Limits on short-range order in an alloy on the fcc lattice

The infinite fcc lattice consists of the integer points (x, y, z) with x + y + z even, with metric R² = x² + y² + z². A fraction θ of the sites hold solute atoms (n = 1), and the rest host atoms (n = 0). Each symmetry class of pairs has a mean P = ⟨nᵢnⱼ⟩ and a Warren–Cowley parameter α = (P − θ²)/(θ − θ²).

class | R² | example | pairs per site
1 | 2 | (0,0,0) to (1,1,0) | 6
2 | 4 | (0,0,0) to (2,0,0) | 3
3 | 6 | (0,0,0) to (2,1,1) | 12
4 | 8 | (0,0,0) to (2,2,0) | 6

Bound α₄ from both sides, over all arrangements with (θ, α₁, α₂, α₃) = (1/3, 0.4, −0.15, 0), (1/2, 0.8, 0.75, 0.7), (1/2, −0.15, −0.25, 0.05) or (1/4, −0.25, 0.4, 0.15).

An inequality that holds in every state of a small cluster can be averaged over all the cluster's symmetry images. That makes it a linear constraint on the moments (θ, P₁, P₂, P₃, P₄) in any configuration, periodic or not. Below, a, b, c, … are the values on a cluster's sites, in order, and brackets give the classes of their pairs. Coexisting domains of periodic structures attain any weighted mean of their moments.

For (1/3, 0.4, −0.15, 0), P = (1 + 2α)/9.
On the regular tetrahedron a (0,0,0), b (1,1,0), c (1,0,1), d (0,1,1) [all pairs in class 1], the integer N = a+b+c+d has ⟨N⟩ = 4θ and ⟨N²⟩ = 4θ + 12P₁, so (N−1)(N−2) ≥ 0 gives L₁ = 1 − 4θ + 6P₁ ≥ 0.
P₁ = (4θ + L₁ − 1)/6 ≥ 1/18, so α₁ ≥ −1/4. Let I be solute atoms only where 2x + z ≡ 0 mod 4 (4-site cell, D0₂₂ order), with moments (1/4, 0, 1/6, 1/12, 1/12). Let II be solute atoms only where y ≡ 0 mod 2 (2-site cell, L1₀ order), with moments (1/2, 1/6, 1/2, 1/6, 1/2). The mixture (2/3) I + (1/3) II attains it.
On (0,0,0), (1,1,0) [in class 1], L₂ = ⟨a(1−b)⟩ = θ − P₁ ≥ 0.
P₁ = θ − L₂ ≤ 1/3, so α₁ ≤ 1. Let III be the pure host, with moments (0, 0, 0, 0, 0). Let IV be the pure solute, with moments (1, 1, 1, 1, 1). The mixture (2/3) III + (1/3) IV attains it.

Now fix α₁ = 0.4, so that P₁ = 1/5.
On the right triangle a (0,0,0), b (2,0,0), c (1,1,0) [ac, bc in class 1; ab in 2], (a+b−c)(a+b−c−1) ≥ 0 gives L₃ = θ − 2P₁ + P₂ ≥ 0.
P₂ = 2P₁ + L₃ − θ ≥ 1/15, so α₂ ≥ −1/5. Let V be solute atoms only where x + y − z ≡ 0 mod 4 (2-site cell, L1₁ order), with moments (1/2, 1/4, 0, 1/4, 1/2). The mixture (2/5) III + (8/15) V + (1/15) IV attains it.
On (0,0,0), (2,0,0) [in class 2], L₄ = ⟨b(1−a)⟩ = θ − P₂ ≥ 0.
P₂ = θ − L₄ ≤ 1/3, so α₂ ≤ 1. Let VI be solute atoms only at (0,0,0), with periods (2,0,0), (0,2,0), (0,0,2) (4-site cell, L1₂ order), with moments (1/4, 0, 1/4, 0, 1/4). The mixture (4/15) III + (8/15) VI + (1/5) IV attains it.

Now fix α₂ = −0.15, so that P₁ = 1/5 and P₂ = 7/90.
On a (2,1,−1), b (0,0,0), c (1,1,0), d (0,2,0), e (2,1,1) [ac, bc, cd, ce in 1; ae, bd in 2; ab, ad, be, de in 3], N = a+b−2c+d+e has ⟨N⟩ = 2θ and ⟨N²⟩ = 8θ − 16P₁ + 4P₂ + 8P₃, so N(N−1) ≥ 0 gives L₅ = 3θ − 8P₁ + 2P₂ + 4P₃ ≥ 0.
P₃ = (8P₁ + L₅ − 3θ − 2P₂)/4 ≥ 1/9, so α₃ ≥ 0. Let VII be solute atoms only at (0,0,0), (0,4,0), (0,1,1), (0,0,2), with periods (1,0,1), (3,2,−3), (−3,3,2) (14-site cell, space group C2/m), with moments (2/7, 13/84, 1/14, 5/84, 1/21). Let VIII be solute atoms only where x + y − z ≡ 0 mod 3 (3-site cell, space group P-3m1), with moments (1/3, 1/6, 0, 1/12, 1/6). Let IX be solute atoms only where x + y − z ≡ 0, 2 mod 8 (4-site cell, space group R-3m), with moments (1/2, 3/8, 1/4, 1/4, 1/4). The mixture (4/45) III + (7/30) VII + (13/30) VIII + (11/45) IX attains it.
On a (1,0,−1), b (0,1,−1), c (2,1,−1), d (1,2,−1), e (1,−1,0), f (0,0,0), g (2,0,0), k (−1,1,0), l (0,2,0), m (2,2,0), o (1,0,1), p (0,1,1), r (2,1,1), s (1,2,1), t (1,1,2), add these lines, whose means follow the arrows:
  2(c + d + m) + a + b + e + f + g + k + l + o + p + r + s + t → 18θ
  2(ae + bk + ef + eg + eo + fk + kl + kp + ot + pt + rt + st) + ag + bl + cd + cm + dm + rs − (ac + bd + cg + dl + mr + ms) − 2(ab + gr + ls) → 18P₁
  2(ao + bp + fg + fl + os + pr) + ad + bc + cr + ds + gm + lm → 18P₂
  −(al + ar + bg + bs + gs + lr) − 2(ak + ap + be + bo + ce + cf + co + df + dk + dp + ep + er + fr + fs + ft + gp + gt + ko + ks + lo + lt + mo + mp + mt) → −54P₃
  as + br + gl − (ek + et + kt) → 0, in class 4
Over 2¹⁵ states the least sum is 0, so L₆ = θ + P₁ + P₂ − 3P₃ ≥ 0.
P₃ = (θ + P₁ + P₂ − L₆)/3 ≤ 11/54, so α₃ ≤ 5/12. Let X be solute atoms only where 3x + 5y − z ≡ 0 mod 12 (6-site cell, space group C2/m), with moments (1/6, 0, 0, 1/18, 1/36). The mixture (11/30) III + (1/15) X + (22/45) V + (7/90) IV attains it.

Now fix α₃ = 0, so that P₁ = 1/5, P₂ = 7/90 and P₃ = 1/9.
On the centred square a (0,0,0), b (2,0,0), c (1,1,0), d (0,2,0), e (2,2,0) [ac, bc, cd, ce in 1; ab, ad, be, de in 2; ae, bd in 4], N = a+b−2c+d+e has ⟨N⟩ = 2θ and ⟨N²⟩ = 8θ − 16P₁ + 8P₂ + 4P₄, so N(N−1) ≥ 0 gives L₇ = 3θ − 8P₁ + 4P₂ + 2P₄ ≥ 0.
P₄ = (8P₁ + L₇ − 3θ − 4P₂)/2 ≥ 13/90, so α₄ ≥ 3/20. The mixture (4/45) III + (7/30) VII + (13/30) VIII + (11/45) IX attains it.
On the centred hexagon a (0,1,−1), b (1,2,−1), c (0,0,0), d (1,1,0), e (2,2,0), f (1,0,1), g (2,1,1) [ab, ac, ad, bd, be, cd, cf, de, df, dg, eg, fg in 1; ae, af, bc, bg, cg, ef in 3; ag, bf, ce in 4], N = b+c+d+g−a−e−f has ⟨N⟩ = θ and ⟨N²⟩ = 7θ − 12P₁ + 12P₃ − 6P₄, so N(N−1) ≥ 0 gives L₈ = θ − 2P₁ + 2P₃ − P₄ ≥ 0.
P₄ = θ − 2P₁ + 2P₃ − L₈ ≤ 7/45, so α₄ ≤ 1/5. Let XI be solute atoms only where 5x − 5y + 3z ≡ 0, 2, 7, 9 mod 15 (15-site cell, space group Immm), with moments (4/15, 13/90, 1/15, 1/18, 1/18). The mixture (13/180) III + (1/4) XI + (13/30) VIII + (11/45) IX only reaches 13/80. These bounds on α₄ span 3.3% of a lone pair's range, −1/2 to 1. They rule out α₄ = 0.

For (1/2, 0.8, 0.75, 0.7), P = (1 + α)/4, so P₁ = 9/20, P₂ = 7/16 and P₃ = 17/40.
On a (0,0,0), b (1,1,0), c (2,2,0), d (1,0,1), e (0,1,1), f (2,1,1), g (1,2,1), k (2,0,2), l (1,1,2), m (0,2,2), add:
  3(b + d + e + f + g + l) → 18θ
  bd + be + bf + bg + de + df + dl + eg + el + fg + fl + gl − 3(ab + ad + ae + bc + cf + cg + dk + em + fk + gm + kl + lm) → −24P₁
  2(bl + dg + ef) → 6P₂
  −3(af + ag + al + bk + bm + cd + ce + cl + dm + ek + fm + gk) → −36P₃
  6(ac + ak + am + ck + cm + km) → 36P₄
Over 2¹⁰ states the least sum is 0, so L₉ = 3θ − 4P₁ + P₂ − 6P₃ + 6P₄ ≥ 0.
P₄ = (4P₁ + 6P₃ + L₉ − 3θ − P₂)/6 ≥ 193/480, so α₄ ≥ 73/120. Let XII be solute atoms only where 2x + z ≡ 0, 1 mod 4 (4-site cell, chalcopyrite-like order), with moments (1/2, 1/6, 1/3, 1/3, 1/6). Let XIII be solute atoms only where 2y − z ≡ 0, 1, 2, 3, 4, 5 mod 12 (12-site cell, space group C2/m), with moments (1/2, 13/36, 1/3, 5/18, 2/9). Let XIV be solute atoms only at (0,0,−2), (1,1,−2), (1,0,−1), (0,1,−1), (1,−1,0), (0,0,0), (2,0,0), (1,1,0), (3,1,0), (1,−2,1), (0,−1,1), (1,0,1), (3,0,1), (2,1,1), (0,0,2), (0,3,3), with periods (2,2,−2), (2,−2,2), (0,4,4) (32-site cell, space group Cmme), with moments (1/2, 35/96, 7/24, 9/32, 11/48). The mixture (247/752) III + (27/1880) XII + (189/940) XIII + (6/47) XIV + (247/752) IV only reaches 291/470.
P₄ = θ − 2P₁ + 2P₃ − L₈ ≤ 9/20, so α₄ ≤ 4/5. Let XV be solute atoms only where z ≡ 0, 1 mod 4 (4-site cell, space group P4/nmm), with moments (1/2, 1/3, 1/3, 1/6, 1/6). The mixture (59/160) III + (1/40) VI + (3/40) V + (3/20) XV + (61/160) IV attains it. These bounds on α₄ span 9.6% of a lone pair's range, −1 to 1. They rule out α₄ = 0.

For (1/2, −0.15, −0.25, 0.05), P = (1 + α)/4, so P₁ = 17/80, P₂ = 3/16 and P₃ = 21/80.
On a (1,0,−1), b (0,1,−1), c (2,1,−1), d (1,2,−1), e (0,0,0), f (2,0,0), g (1,1,0), k (0,2,0), l (2,2,0), m (1,0,1), o (0,1,1), p (2,1,1), r (1,2,1), add:
  −6(a + b + c + d + e + f + g + k + l + m + o + p + r) → −78θ
  ab + ac + ae + af + ag + bd + be + bg + bk + cd + cf + cg + cl + dg + dk + dl + eg + em + eo + fg + fm + fp + gk + gl + gm + go + gp + gr + ko + kr + lp + lr + mo + mp + or + pr → 36P₁
  ad + am + bc + bo + cp + dr + ef + ek + fl + kl + mr + op → 12P₂
  ak + al + ao + ap + bf + bl + bm + br + ce + ck + cm + cr + de + df + do + dp + ep + er + fo + fr + km + kp + lm + lo → 24P₃
  ar + bp + co + dm + el + fk → 6P₄
Over 2¹³ states the least sum is −21, so L₁₀ = 7 − 26θ + 12P₁ + 4P₂ + 8P₃ + 2P₄ ≥ 0.
P₄ = (26θ + L₁₀ − 7 − 12P₁ − 4P₂ − 8P₃)/2 ≥ 3/10, so α₄ ≥ 1/5. Let XVI be solute atoms only where 3x + 2y − z ≡ 0, 1, 3, 6 mod 8 (8-site cell, space group C2/c), with moments (1/2, 5/24, 1/6, 7/24, 1/4). Let XVII be solute atoms only at (0,0,0), (1,1,0), (0,2,0), (1,0,1), (1,2,1), (0,2,2), (1,0,3), (0,1,3), (2,1,3), (1,2,3), with periods (2,2,0), (3,−1,0), (1,0,5) (20-site cell, space group P1), with moments (1/2, 5/24, 1/3, 23/120, 1/3). The mixture (3/80) II + (51/80) XVI + (3/16) XVII + (11/80) V only reaches 19/80.
On a (2,1,−1), b (0,0,0), c (2,2,0), d (1,0,1), e (0,1,1) [ac, bd, be, de in 1; ab, ad, cd, ce in 3; ae, bc in 4], N = b+d+e−a−c has ⟨N⟩ = θ and ⟨N²⟩ = 5θ + 8P₁ − 8P₃ − 4P₄, so N(N−1) ≥ 0 gives L₁₁ = θ + 2P₁ − 2P₃ − P₄ ≥ 0.
P₄ = θ + 2P₁ − 2P₃ − L₁₁ ≤ 2/5, so α₄ ≤ 3/5. The mixture (1/320) III + (3/10) XII + (27/160) II + (21/40) V + (1/320) IV attains it. These bounds on α₄ span 20% of a lone pair's range, −1 to 1. They rule out α₄ = 0.

For (1/4, −0.25, 0.4, 0.15), P = (1 + 3α)/16, so P₁ = 1/64, P₂ = 11/80 and P₃ = 29/320.
On the tetrahedron a (0,0,0), b (2,0,0), c (0,2,0), d (0,0,2) [ab, ac, ad in 2; bc, bd, cd in 4], N = b+c+d−a has ⟨N⟩ = 2θ and ⟨N²⟩ = 4θ − 6P₂ + 6P₄, so N(N−1) ≥ 0 gives L₁₂ = θ − 3P₂ + 3P₄ ≥ 0.
P₄ = (3P₂ + L₁₂ − θ)/3 ≥ 13/240, so α₄ ≥ −2/45. Let XVIII be solute atoms only where 2y − z ≡ 0, 3 mod 8 (8-site cell, space group C2/m), with moments (1/4, 1/48, 1/12, 5/48, 0). The mixture (1/40) III + (3/5) I + (7/20) XVIII + (1/40) XV attains it.
On a (1,0,−1), b (0,1,−1), c (2,1,−1), d (1,−1,0), e (0,0,0), f (2,0,0), g (0,2,0), k (2,2,0), l (0,−1,1), m (2,−1,1), o (0,1,1), p (2,1,1), r (1,2,1), s (0,0,2), t (2,0,2), u (1,1,2), add:
  2(a + d + e + f + o + p + r + u) → 16θ
  3(ae + af + de + df + or + ou + pr + pu) + 2(ad + ru) + ab + ac + be + cf + dl + dm + el + fm + go + gr + kp + kr + os + pt + su + tu − 2(eo + fp) → 40P₁
  2(ef + op) → 4P₂
  −(ag + ak + br + cr + ds + dt + lu + mu) − 3(ao + ap + do + dp + er + eu + fr + fu) − 4(ep + fo) → −40P₃
  −(bp + co + ek + et + fg + fs + lp + mo) − 4(ar + du) → −16P₄
  bs + ct + gl + km − 2(au + dr) → 0, in a further class 5, with R² = 10
Over 2¹⁶ states the least sum is 0, so L₁₃ = 4θ + 10P₁ + P₂ − 10P₃ − 4P₄ ≥ 0.
P₄ = (4θ + 10P₁ + P₂ − 10P₃ − L₁₃)/4 ≤ 31/320, so α₄ ≤ 11/60. Let XIX be solute atoms only at (0,0,0), (1,0,3), (0,1,3), with periods (2,2,0), (2,0,2), (0,2,2) (8-site cell, space group R-3m), with moments (3/8, 1/8, 0, 1/8, 3/8). The mixture (19/480) III + (9/80) X + (59/80) I + (1/15) XIX + (7/160) XII attains it. These bounds on α₄ span 17% of a lone pair's range, −1/3 to 1.

The searches whose results were kept took 7 s.